Consistent marginals for a spin-½ Heisenberg strip with three sites, one heptagon and one octagon per cell

Each cell n ∈ ℤ has spins aₙ, bₙ and cₙ of length ½ (ħ = 1), and

H = Σₙ [−aₙ·aₙ₊₁ − aₙ·bₙ₊₁ − cₙ·aₙ₊₂ + 0.5 bₙ·cₙ₊₁].

Bound the ground-state energy per cell, e, by requiring a cluster's density matrix to look translation invariant.

Gaps and percentages come from the printed, rounded numbers, unless stated otherwise.

On the consecutive sites a₁, b₁, c₁, a₂, b₂, c₂, a₃ (written a₁…a₃), sharing each term equally among its copies gives

K = −(1/2) (a₁·a₂ + a₂·a₃) − a₁·b₂ − c₁·a₃ + (1/2) b₁·c₂,

whose translates add up to H. The sectors of K begin at −0.900 for total spin ½ (14 multiplets), −1.015 for 3/2 (14), −1.125 for 5/2 (6) and −0.625 for 7/2 (1). So e ≥ −1.125 (bounds are verified and rounded outwards). Averaged over translations, the true state has the same reduced density matrix (marginal) on a₁…a₂ and a₂…a₃, and minimizing ⟨K⟩ under that condition raises the bound to −1.002. To see what matters, each row below requires one more operator to have the same mean on all its copies in the cluster. Each was picked for its gain and simplicity, from up to 13 tried at that step.

operator | copies' means in the previous optimal density matrix | e ≥ | part of the full gain so far | lost if only this row is dropped (from unrounded values)
aₙ·bₙ | 0.00, 0.25 | −1.066 | 48% | 49%
cₙ·aₙ₊₁ | 0.25, −0.05 | −1.007 | 96% | 37%
aₙ·cₙ | −0.14, 0.01 | −1.004 | 98% | 2%

The multipliers of these conditions add terms that cancel between translates. Rounded, they give the certificate

K′ = −0.5 a₁·a₂ − 0.5 a₂·a₃ − a₁·b₂ − c₁·a₃ + 0.5 b₁·c₂ − 0.3 a₁·b₁ + 0.3 a₂·b₂ + 0.3 c₁·a₂ − 0.3 c₂·a₃ − 0.05 a₁·c₁ + 0.05 a₂·c₂.

The sectors of K′ begin at −0.994 for total spin ½, −0.998 for 3/2, −1.0113 for 5/2 and −0.625 for 7/2. So e ≥ −1.012. The last row's −1.004 uses the multipliers before rounding, and the full −1.002 uses all the conditions, in separate certificates.

Matrix-product states of bond dimension χ give e ≤ −0.756 (χ = 2), −0.829 (χ = 4), −0.863 (χ = 8), −0.882 (χ = 16) and −0.889 (χ = 32). The best product state found has −0.8150, so the correlation energy is about 0.0740. The table's three lower bounds impose no condition, equal means for the terms of H, and equal marginals. The gap from the third to −0.889 is given relative to the correlation energy.

best cluster tried of each length | states | no condition | terms of H | marginals | gap | time
a₁…a₃ | 128 | −1.125 | −1.125 | −1.002 | 153% | 0.1 s
a₁…b₃ | 256 | −1.125 | −1.125 | −1.000 | 150% | 0.1 s
a₁…c₃ | 512 | −1.072 | −1.023 | −0.956 | 91% | 0.2 s
a₁…a₄ | 1024 | −1.022 | −1.000 | −0.940 | 69% | 0.4 s
a₁…b₄ | 2048 | −1.030 | −1.000 | −0.938 | 66% | 1 s
a₁…c₄ | 4096 | −1.011 | −0.993 | −0.935 | 62% | 11 s

Hence −0.935 ≤ e ≤ −0.889. The lower bound comes from the marginals on a₁…c₄, by a separate certificate that is not printed. On a₁…c₄, operators outside H close 56% of the gap left at −0.993.

uncertified mean | optimum on 7 spins | on 12 | trial state
aₙ·aₙ₊₁ | 0.181 | 0.196 | 0.191
aₙ·bₙ₊₁ | 0.236 | 0.227 | 0.221
cₙ·aₙ₊₂ | 0.236 | 0.229 | 0.221
bₙ·cₙ₊₁ | −0.696 | −0.567 | −0.513
aₙ·bₙ | 0.114 | 0.134 | 0.146
cₙ·aₙ₊₁ | 0.114 | 0.136 | 0.146
aₙ·cₙ | 0.006 | 0.018 | 0.012

The optimum has entropy 3.18 bits on a₁…a₃ but 3.67 on a₁…a₂, a drop that no translation-invariant state can have. On a₁…c₄ the drop is 0.38 bits.

With coefficient g on O = bₙ·cₙ₊₁, equal marginals within a₁…a₄ and freshly optimized trial states with χ ≤ 16 give:

g | e ≥ | e ≤ | product state | gap | ⟨O⟩ at the optimum | in the trial state
0.25 | −0.808 | −0.771 | −0.758 | 285% | −0.482 | −0.342
0.5 | −0.940 | −0.882 | −0.8150 | 87% | −0.567 | −0.489
0.75 | −1.088 | −1.014 | −0.876 | 54% | −0.614 | −0.575
1 | −1.246 | −1.164 | −0.937 | 36% | −0.645 | −0.618
1.5 | −1.578 | −1.480 | −1.061 | 23% | −0.681 | −0.702